Is ClCaBr linear or bent?

Let ρ be the departure of the Cl–Ca–Br angle of ClCaBr from 180°, in radians, and model the bend as motion in a whole plane with radius ρ. In cm⁻¹,

H = −0.363∇² + V, V = 1016ρ² + 537ρ⁴.

V was fitted to MP2/def2-TZVPP energies along a relaxed scan to ρ = 1.3 (rms error 3 cm⁻¹), and K = 0.363 comes from the mass-weighted length of that path's inner part; the rounded numbers define H. Its levels E(n, ℓ) have n radial nodes and angular momentum ℓ. Bound γ = 1 − 4[E(0,1) − E(0,0)]/[E(1,0) − E(0,0)], which is −1 for a harmonic linear molecule and +1 for a rigidly bent one. All claims are about this model, not about experiment.

Bounds, including derived ones, are rounded outwards (lower ones down, upper ones up). Slacks come from the printed numbers.

V is lowest at 180°, with harmonic quantum 2√(0.363·1016) = 38.41. Put t = ρ². The uncertainty relation in sector ℓ is ⟨−∇²⟩⟨t⟩ ≥ (ℓ + 1)², so a line under V(t) gives a bound. V exceeds its tangent at t = b by 537(t − b)². For ℓ = 0, b = 0.02 gives −0.215 + 2√(0.363·1037.48), so E(0,0) ≥ 38.59. For ℓ = 1, b = 0.04 gives −0.859 + 4√(0.363·1058.96), so E(0,1) ≥ 77.56. For ℓ = 2, b = 0.06 gives −1.933 + 6√(0.363·1080.44), so E(0,2) ≥ 116.89.

From above, the radial function ρ^p exp(−kt) has ⟨tʲ⟩ = (p + 1)…(p + j)/(2k)ʲ and kinetic energy 2Kk(1 + ℓ²/p), or 2Kk at ℓ = 0. For ℓ = 0, p = 0 and k = 27 give kinetic energy 19.60200 and ⟨V⟩ = 18.81481 + 0.36831, so E(0,0) ≤ 38.7852. For ℓ = 1, p = 1 and k = 27.2 give kinetic energy 39.49440 and ⟨V⟩ = 37.35294 + 1.08875, so E(0,1) ≤ 77.9361. For ℓ = 2, p = 2 and k = 27.5 give kinetic energy 59.89500 and ⟨V⟩ = 55.41818 + 2.13025, so E(0,2) ≤ 117.4435.

Barta's bound, the least local energy Hψ/ψ of a nodeless radial function, can follow the shape of V. The function exp(−33.952t)(1 + 0.966t)^7.5 has local energy

(38.7786 + 75.5852t + 2.22487t² + 423.676t³ + 501.105t⁴)/(1 + 0.966t)²,

which dips to 38.77856 at t = 0 and 38.77904 at t = 0.037. The table gives its minimum, checked by Sturm's theorem, and each bound's slack, which is its distance to the opposite bound in the last row of the final table, relative to the zero-point energy 38.78.

ℓ | Barta's function | bound | slack | slack of the tangent | slack from above
0 | exp(−33.952t)(1 + 0.966t)^7.5 | 38.7785 | 0.015% | 0.50% | 0.0025%
1 | ρ exp(−35.729t)(1 + 0.809t)^11 | 77.914 | 0.051% | 0.96% | 0.0064%
2 | ρ² exp(−37.468t)(1 + 0.657t)^16 | 117.416 | 0.058% | 1.4% | 0.013%

E(1,0) has a node, so Barta's bound does not reach it. Write V = −2.940612 + 1095.476ρ² + 537(ρ² − 0.074)², and replace the square of R = ρ² − 0.074 by RPR ≤ R², where P projects on N states of the oscillator in front, as Bazley and Fox do. That lowers every level and leaves a finite matrix. With Ritz values from above, in N + 1 states:

N | E(0,0) | E(0,1) | E(0,2) | E(1,0) | γ | time
1 | [38.61, 38.79] | [77.58, 77.94] | [116.90, 117.45] | [116.88, 117.81] | [−1.015, −0.959] | 10 ms
2 | [38.784187, 38.784245] | [77.933604, 77.933652] | [117.43849, 117.43861] | [117.09, 117.81] | [−1.000, −0.981] | 10 ms
3 | [38.784236, 38.784245] | [77.933619, 77.933652] | [117.43853, 117.43861] | [117.79882, 117.79900] | [−0.981884, −0.981876] | 10 ms

So in this model ClCaBr is close to the linear limit. E(1,0) − E(0,2), which is zero for an oscillator, lies in [0.36021, 0.36047]; first order in 537ρ⁴ gives 2·537·0.363/1016 = 0.384.

Gaps and ratios use the printed bounds unless stated. Intermediate decimals and uncertified values are each rounded from full precision. The verdict uses the row N = 3.